A particle in a floor plan of twelve rectangles

A B C · ·
D E F G H
I J K L ·

The columns are 3, 1, 4, 3 and 2 wide, and the rows, from the top, 2, 1 and 1 high. Bound the lowest eigenvalue λ of the continuum −∇² in the lettered region, with ψ = 0 on its walls. Which shared edges matter most to the lower bound?

Bounds are rounded outwards (lower ones down, upper ones up). Gaps and losses come from the printed bounds.

Enlarging the region lowers λ, so the enclosing 13×4 box gives λ ≥ π²(1/169 + 1/16) ≥ 0.6752. Rounding it into a disc of the same area 40 also lowers it (Faber–Krahn), so λ ≥ 2.4048²π/40 ≥ 0.4542. Along a wall-to-wall chord of length ℓ, the kinetic energy is at least π²/ℓ² per unit probability. Summed over the axis-parallel chords through a point, 1/ℓ² is 1/169 + 1/16 = 185/2704 in D, E and F; 1/121 + 1/16 = 137/1936 in I, J and K; 1/64 + 1/16 = 5/64 in A, B and C; 1/169 + 1/4 = 173/676 in G; 1/121 + 1/4 = 125/484 in L; 1/169 + 1 = 170/169 in H. So λ ≥ 185π²/2704 ≥ 0.6752.

The inscribed 8×4 rectangle ABCDEFIJK gives λ ≤ 5π²/64 ≤ 0.7711. A better trial state mixes the normalized ground states of two rectangles, each extended by zero: u₁ on ABCDEFIJK (8×4, level 0.7711) and u₂ on DEFGIJKL (11×2, level 2.549). Where they overlap, (∫uᵢuⱼ, ∫∇uᵢ·∇uⱼ) is (0.522, 0.366) for u₁u₂. These are rounded to the safe side, and ψ = 50u₁ + u₂ has ∫ψ² ≥ 2553.2 and ∫|∇ψ|² ≤ 1966.899, so λ ≤ 0.7704.

Hersch's method gives each shared edge its own number p, and adds p∫ψ² over that edge to the energy on one side and −p∫ψ² on the other, which changes nothing in total. Each rectangle then separates into intervals with these Robin coefficients at their ends (∞ at walls), and λ is at least the lowest rectangle's level. The table gives each interval's two coefficients and its ground state, with rounded constants and coordinates measured within the rectangle, and adds up the exact levels, each rounded down.

rectangle | x ends: ground state | y ends: ground state | level ≥
A | (∞, −0.179): sin(0.375x) | (0.002, ∞): sin(0.787(2−y)) | 0.1407 + 0.6188 = 0.7595
B | (0.179, −0.039): cos(0.356x − 0.47) | (0.016, ∞): sin(0.795(2−y)) | 0.1270 + 0.6327 = 0.7597
C | (0.039, ∞): sin(0.416(4−x)) | (−0.03, ∞): sin(0.766(2−y)) | 0.1731 + 0.5864 = 0.7595
D | (∞, −0.174): sin(0.381x) | (0.787, −0.002): cos(0.784y − 0.79) | 0.1449 + 0.6153 = 0.7602
E | (0.174, −0.006): cos(0.398x − 0.41) | (0.793, −0.016): cos(0.776y − 0.80) | 0.1580 + 0.6018 = 0.7598
F | (0.006, 1.555): sin(0.343(4−x) + 0.22) | (0.768, 0.03): cos(0.801y − 0.76) | 0.1175 + 0.6423 = 0.7598
G | (−1.555, 3.018): sinh(1.55(3−x) + 0.57) | (0.384, ∞): sin(1.78(1−y)) | −2.4178 + 3.1788 = 0.7610
H | (−3.018, ∞): sinh(3.02(2−x)) | (∞, ∞): sin(πy) | −9.1082 + 9.8696 = 0.7614
I | (∞, −0.17): sin(0.385x) | (∞, −0.787): sin(0.783y) | 0.1482 + 0.6124 = 0.7606
J | (0.17, 0.004): cos(0.406x − 0.40) | (∞, −0.793): sin(0.772y) | 0.1650 + 0.5958 = 0.7608
K | (−0.004, 0.943): sin(0.310(4−x) + 0.32) | (∞, −0.768): sin(0.815y) | 0.0961 + 0.6645 = 0.7606
L | (−0.943, ∞): sinh(0.936(3−x)) | (∞, −0.384): sin(1.28y) | −0.8765 + 1.6362 = 0.7597

Hence λ ≥ 0.7595, set by A and C. Subdividing tightens this. Each row below uses the optimal p on its grid for the lower bound, and Rayleigh–Ritz with piecewise biquadratic functions for the upper one. Graded parts grow as 1:3:5:… from both ends.

parts per side | numbers p | functions | lower | upper | gap/upper | time
1 | 16 | 33 | 0.7598 | 0.7688 | 1.2% | 8 ms
2 equal | 80 | 161 | 0.7616 | 0.7650 | 0.44% | 20 ms
4 equal | 352 | 705 | 0.7628 | 0.7645 | 0.22% | 50 ms
8 equal | 1472 | 2945 | 0.76350 | 0.76427 | 0.10% | 0.2 s
8 graded | 1472 | 2945 | 0.76385 | 0.76419 | 0.044% | 0.2 s
16 graded | 6016 | 12033 | 0.764073 | 0.764170 | 0.013% | 0.7 s

The certificate's 0.7595 closes 95% of the gap between the chords' 0.6752 and the upper bound 0.764170.

The undivided rectangles give 0.7598 with optimal p. Here one edge at a time is held at p = 0, a plain Neumann cut, and the others are re-optimized.

edge | size of its best p | λ ≥ | loss
F–K | 0.77 | 0.5499 | 0.2099
D–I | 0.79 | 0.6649 | 0.0949
E–J | 0.79 | 0.7057 | 0.0541
F–G | 1.56 | 0.7335 | 0.0263
A–B | 0.18 | 0.7512 | 0.0086
D–E | 0.17 | 0.7551 | 0.0047
K–L | 0.94 | 0.7560 | 0.0038
C–F | 0.03 | 0.7580 | 0.0018
I–J | 0.17 | 0.7591 | 0.0007
B–C | 0.04 | 0.7592 | 0.0006
G–L | 0.38 | 0.7592 | 0.0006
B–E | 0.02 | 0.7598 | <0.0001
E–F | 0.01 | 0.7598 | <0.0001
A–D | 0.002 | 0.7598 | <0.0001

No other edge costs more than the last row. The largest p, 3.02 at G–H, isn't the most needed: its two rectangles hold <0.1% of the best trial state, and those of F–K hold 27%.